A ladder of bounds on the lowest ¹A₁, ³B₂ and ¹B₂ levels of He₃⁴⁺ beside a charge −1 (centred triangle, R = 1.25 bohr)

Two electrons move in the continuum around fixed point charges: He(2), He(3) and X form an equilateral triangle, at a distance R from He(1) at its centre, where R = 1.25. In atomic units Ĥ = h₁ + h₂ + 1/r₁₂, with h = −∇²/2 − 2/r_He(1) − 2/r_He(2) − 2/r_He(3) + 1/r_X. Energies omit the Coulomb energy among the centres, −2/1.25 + 2·4/1.25 − 2·2/2.165 + 4/2.165 = 4.8. The point group is C2v, with He(1) at (0, 0, 0.18), He(2) at (0, 1.08, −0.45), He(3) at (0, −1.08, −0.45) and X at (0, 0, 1.43). In each of the sectors ¹A₁ (totally symmetric), ³B₂ (transforming like y) and ¹B₂, the levels are E₀ ≤ E₁ ≤ …, with each multiplet counted once. Enclose E₀.

Bounds are rounded outwards (lower ones and ρ down, upper ones up). Percentage gaps come from the printed numbers.

The simplest bound drops the negative charge, which only repels the electrons, and unites the other centres. With the hydrogen-like g_A = −∇²/2 − 6/r_A, h ≥ (1/3)g_He(1) + (1/3)g_He(2) + (1/3)g_He(3), so dropping the electrons' own repulsion and filling each g's shells gives at least −36 for singlets (1s²) and −22.5 for triplets (1s 2s). The states of h below −0.99 are counted by the eigenvalues above 1 of its Birman–Schwinger kernel. Expanding that in 2600 Sturmians, with a bound on the rest, shows that eigenvalue number 15 is at most 0.976, so there are only 14: 7×a₁ + 3×b₂ + 3×b₁ + a₂. Gaussian orbitals |i⟩ approximate those, and 3×b₂ + 5×a₁ + 3×b₁ + a₂ more allow for correlation. Bounds on their residuals prove h ≥ Σ eᵢ|i⟩⟨i| − 0.99(1 − P), where P projects on all 26. These are the main ones used below, with their radius about the centre of |charge|, their mean inverse distance from each kind of centre (which shows where they sit) and their e:

orbital | √⟨r²⟩ | ⟨1/r_He(1)⟩ | ⟨1/r_He(2)⟩ | ⟨1/r_X⟩ | e
1a₁ | 0.949 | 1.64 | 1.04 | 0.61 | −4.805
1b₂ | 1.34 | 0.82 | 1.36 | 0.48 | −3.870
2a₁ | 1.32 | 1.47 | 1.05 | 0.59 | −3.034
3a₁ | 1.7 | 0.68 | 0.75 | 0.45 | −2.082
2b₂ | 2.3 | 0.58 | 0.59 | 0.43 | −1.534
3b₂ | 2.7 | 0.45 | 0.52 | 0.39 | −1.434

¹A₁ has 12·13/2 (a₁⊗a₁) + 6·7/2 (b₂⊗b₂) + 6·7/2 (b₁⊗b₁) + 2·3/2 (a₂⊗a₂) = 123 configurations. ³B₂ has 12·6 (a₁⊗b₂) + 6·2 (b₁⊗a₂) = 84 configurations. ¹B₂ has 12·6 (a₁⊗b₂) + 6·2 (b₁⊗a₂) = 84 configurations. Without repulsion a configuration has its bare energy, the sum of its e. A state with an electron outside P is only known to lie above −4.805 − 0.99 = −5.795, a ceiling on every bound from these orbitals. Bazley's projection restores part of the repulsion: by Cauchy–Schwarz, 1/r₁₂ is at least the operator that is (Q r₁₂ Q)⁻¹ on a set Q of configurations and 0 elsewhere, so that replacement lowers every level.

Alone in Q, a configuration is lifted by 1/⟨r₁₂⟩, which is less than its true ⟨1/r₁₂⟩, while the others stay at their bare energies. The lowest few are:

sector | configuration | bare | ⟨r₁₂⟩ | bare + 1/⟨r₁₂⟩ | ⟨1/r₁₂⟩
¹A₁ | (1a₁)² | −4.805 − 4.805 = −9.610 | 1.197 | −8.77 | 1.11
¹A₁ | 1a₁ 2a₁ | −4.805 − 3.034 = −7.839 | 1.309 | −7.08 | 1.17
¹A₁ | (1b₂)² | −3.870 − 3.870 = −7.740 | 1.596 | −7.11 | 0.963
¹A₁ | 1a₁ 3a₁ | −4.805 − 2.082 = −6.887 | 1.714 | −6.30 | 0.773
³B₂ | 1a₁ 1b₂ | −4.805 − 3.870 = −8.675 | 1.777 | −8.11 | 0.640
³B₂ | 1b₂ 2a₁ | −3.870 − 3.034 = −6.904 | 1.960 | −6.39 | 0.612
³B₂ | 1a₁ 2b₂ | −4.805 − 1.534 = −6.339 | 2.239 | −5.89 | 0.538
³B₂ | 1a₁ 3b₂ | −4.805 − 1.434 = −6.239 | 2.685 | −5.87 | 0.443
¹B₂ | 1a₁ 1b₂ | −4.805 − 3.870 = −8.675 | 1.151 | −7.81 | 1.15
¹B₂ | 1b₂ 2a₁ | −3.870 − 3.034 = −6.904 | 1.324 | −6.15 | 1.06
¹B₂ | 1a₁ 2b₂ | −4.805 − 1.534 = −6.339 | 2.207 | −5.89 | 0.603
¹B₂ | 1a₁ 3b₂ | −4.805 − 1.434 = −6.239 | 2.673 | −5.86 | 0.482

With Q made of all configurations of the lowest orbitals (200 s in all), each sector's first two levels are bounded as follows:

orbitals | size of Q in ¹A₁ | E₀ ≥ | E₁ ≥ | size of Q in ³B₂ | E₀ ≥ | E₁ ≥ | size of Q in ¹B₂ | E₀ ≥ | E₁ ≥
1 | 1 | −8.775 | −7.839 | 0 | −8.675 | −6.904 | 0 | −8.675 | −6.904
2 | 2 | −8.748 | −7.839 | 1 | −8.113 | −6.904 | 1 | −7.806 | −6.904
3 | 4 | −8.718 | −7.159 | 2 | −8.096 | −6.366 | 2 | −7.789 | −6.339
4 | 5 | −8.715 | −7.158 | 2 | −8.096 | −6.366 | 2 | −7.789 | −6.339
6 | 12 | −8.704 | −7.150 | 4 | −8.089 | −6.364 | 4 | −7.778 | −6.339
9 | 18 | −8.701 | −7.142 | 13 | −8.082 | −6.351 | 13 | −7.755 | −6.098
14 | 41 | −8.695 | −7.132 | 24 | −8.080 | −6.348 | 24 | −7.754 | −6.090
20 | 73 | −8.676 | −7.112 | 53 | −8.071 | −6.325 | 53 | −7.721 | −6.064
26 | 123 | −8.654 | −7.084 | 84 | −8.062 | −6.312 | 84 | −7.688 | −6.031

For a normalized ψ of K symmetrized correlated Gaussians, λ = ⟨Ĥ⟩ is an upper bound and r = (Ĥ − λ)ψ is the residual. If λ < ρ ≤ E₁, then (Ĥ − E₀)(Ĥ − ρ) ≥ 0, which gives Temple's E₀ ≥ λ − ‖r‖²/(ρ − λ). Even with half its kinetic energy, h is certified to stay above −7.2. So with T the electrons' kinetic energy and any s > 0, Ĥ + c ≥ (T + s)/2 for c = 14.4 + s/2. Dividing the product by Ĥ + c discounts the residual's short wavelengths, and gives the weighted bound E₀ ≥ λ − μ(ρ + c)/(ρ − λ) for a certified μ ≥ 2⟨r|(T + s)⁻¹|r⟩. Both norms are rounded up far enough to cover the rounding of λ.

¹A₁ has ρ = −7.084, s = 2 and c = 15.4:

K | λ | ‖r‖² | μ | Temple's bound | weighted bound | seconds
4 | −8.510 | 8.01 | 0.202 | −14.13 | −9.689 | 0.4
8 | −8.583 | 5.52 | 0.0741 | −12.27 | −8.995 | 0.7
16 | −8.606 | 3.51 | 0.0190 | −10.92 | −8.710 | 1.4
32 | −8.6129 | 1.69 | 0.00307 | −9.72 | −8.6296 | 3.4
64 | −8.61404 | 0.653 | 0.000388 | −9.041 | −8.61615 | 10
128 | −8.614175 | 0.292 | 4.25×10⁻⁵ | −8.806 | −8.614406 | 31
256 | −8.6141875 | 0.115 | 5.62×10⁻⁶ | −8.6894 | −8.6142181 | 120

In the last row ρ − λ = 1.5301875, so the weighted bound subtracts 5.62×10⁻⁶·8.316/1.5301875 ≤ 0.0000306.

³B₂ has ρ = −6.312, s = 5 and c = 16.9:

K | λ | ‖r‖² | μ | Temple's bound | weighted bound | seconds
4 | −7.968 | 7.82 | 0.139 | −12.70 | −8.857 | 0.3
8 | −8.031 | 4.93 | 0.0408 | −10.90 | −8.283 | 0.8
16 | −8.0485 | 2.61 | 0.00945 | −9.56 | −8.1062 | 1.7
32 | −8.05209 | 1.58 | 0.00160 | −8.961 | −8.06183 | 3.7
64 | −8.05269 | 0.567 | 0.000199 | −8.379 | −8.05391 | 11
128 | −8.052771 | 0.241 | 2.28×10⁻⁵ | −8.192 | −8.052910 | 34
256 | −8.0527791 | 0.0959 | 3.66×10⁻⁶ | −8.1079 | −8.0528014 | 120

In the last row ρ − λ = 1.7407791, so the weighted bound subtracts 3.66×10⁻⁶·10.588/1.7407791 ≤ 0.0000223.

¹B₂ has ρ = −6.031, s = 5 and c = 16.9:

K | λ | ‖r‖² | μ | Temple's bound | weighted bound | seconds
4 | −7.536 | 9.25 | 0.185 | −13.69 | −8.873 | 0.4
8 | −7.607 | 6.18 | 0.0578 | −11.53 | −8.006 | 1
16 | −7.629 | 3.48 | 0.0151 | −9.81 | −7.732 | 1.8
32 | −7.6360 | 1.66 | 0.00265 | −8.68 | −7.6540 | 3.7
64 | −7.63707 | 0.760 | 0.000334 | −8.111 | −7.63934 | 11
128 | −7.637205 | 0.299 | 4.14×10⁻⁵ | −7.824 | −7.637486 | 30
256 | −7.6372190 | 0.119 | 5.77×10⁻⁶ | −7.7114 | −7.6372581 | 120

In the last row ρ − λ = 1.6062190, so the weighted bound subtracts 5.77×10⁻⁶·10.869/1.6062190 ≤ 0.0000391.

Here are the lower bounds together. In brackets is each one's gap to the best upper bound, relative to the ionization energy (the ion's ground energy, from a separate trial function, less this level's upper bound: −4.804 + 8.614 = 3.810 for ¹A₁, −4.804 + 8.052 = 3.248 for ³B₂, −4.804 + 7.637 = 2.833 for ¹B₂).

method | ¹A₁ | ³B₂ | ¹B₂
united positive centres | −36 (719%) | −22.5 (445%) | −36 (1001%)
bare | −9.610 (26%) | −8.675 (19%) | −8.675 (37%)
Bazley, one configuration | −8.775 (4.2%) | −8.113 (1.9%) | −7.806 (6.0%)
Bazley, 26 orbitals | −8.654 (1.0%) | −8.062 (0.28%) | −7.688 (1.8%)
Temple | −8.6894 (2.0%) | −8.1079 (1.7%) | −7.7114 (2.6%)
weighted | −8.6142181 (0.00080%) | −8.0528014 (0.00069%) | −7.6372581 (0.0014%)
E₀ ∈ | [−8.6142181, −8.6141875] | [−8.0528014, −8.0527791] | [−7.6372581, −7.6372190]

³B₂ − ¹A₁ is in [0.5613861, 0.5614390], and the first row whose bound on ³B₂ proves that order is "Bazley, one configuration". ¹B₂ − ¹A₁ is in [0.9769294, 0.9769991], and the first row whose bound on ¹B₂ proves that order is "Bazley, one configuration". The lowest triplet is ³B₂, as the same methods give ³A₁ ≥ −7.152, ³B₁ ≥ −6.452 and ³A₂ ≥ −5.845. The last trial functions have these means, which are not bounds (Σ runs over the electrons, and equivalent centres are averaged):

state | kinetic energy | r₁₂ | 1/r₁₂ | Σ1/r_He(1) | Σ1/r_He(2) | Σ1/r_X
¹A₁ | 3.750 | 1.44 | 0.887 | 2.901 | 2.154 | 1.167
³B₂ | 4.594 | 1.88 | 0.599 | 2.313 | 2.421 | 1.063
¹B₂ | 4.498 | 1.34 | 0.938 | 2.609 | 2.242 | 1.113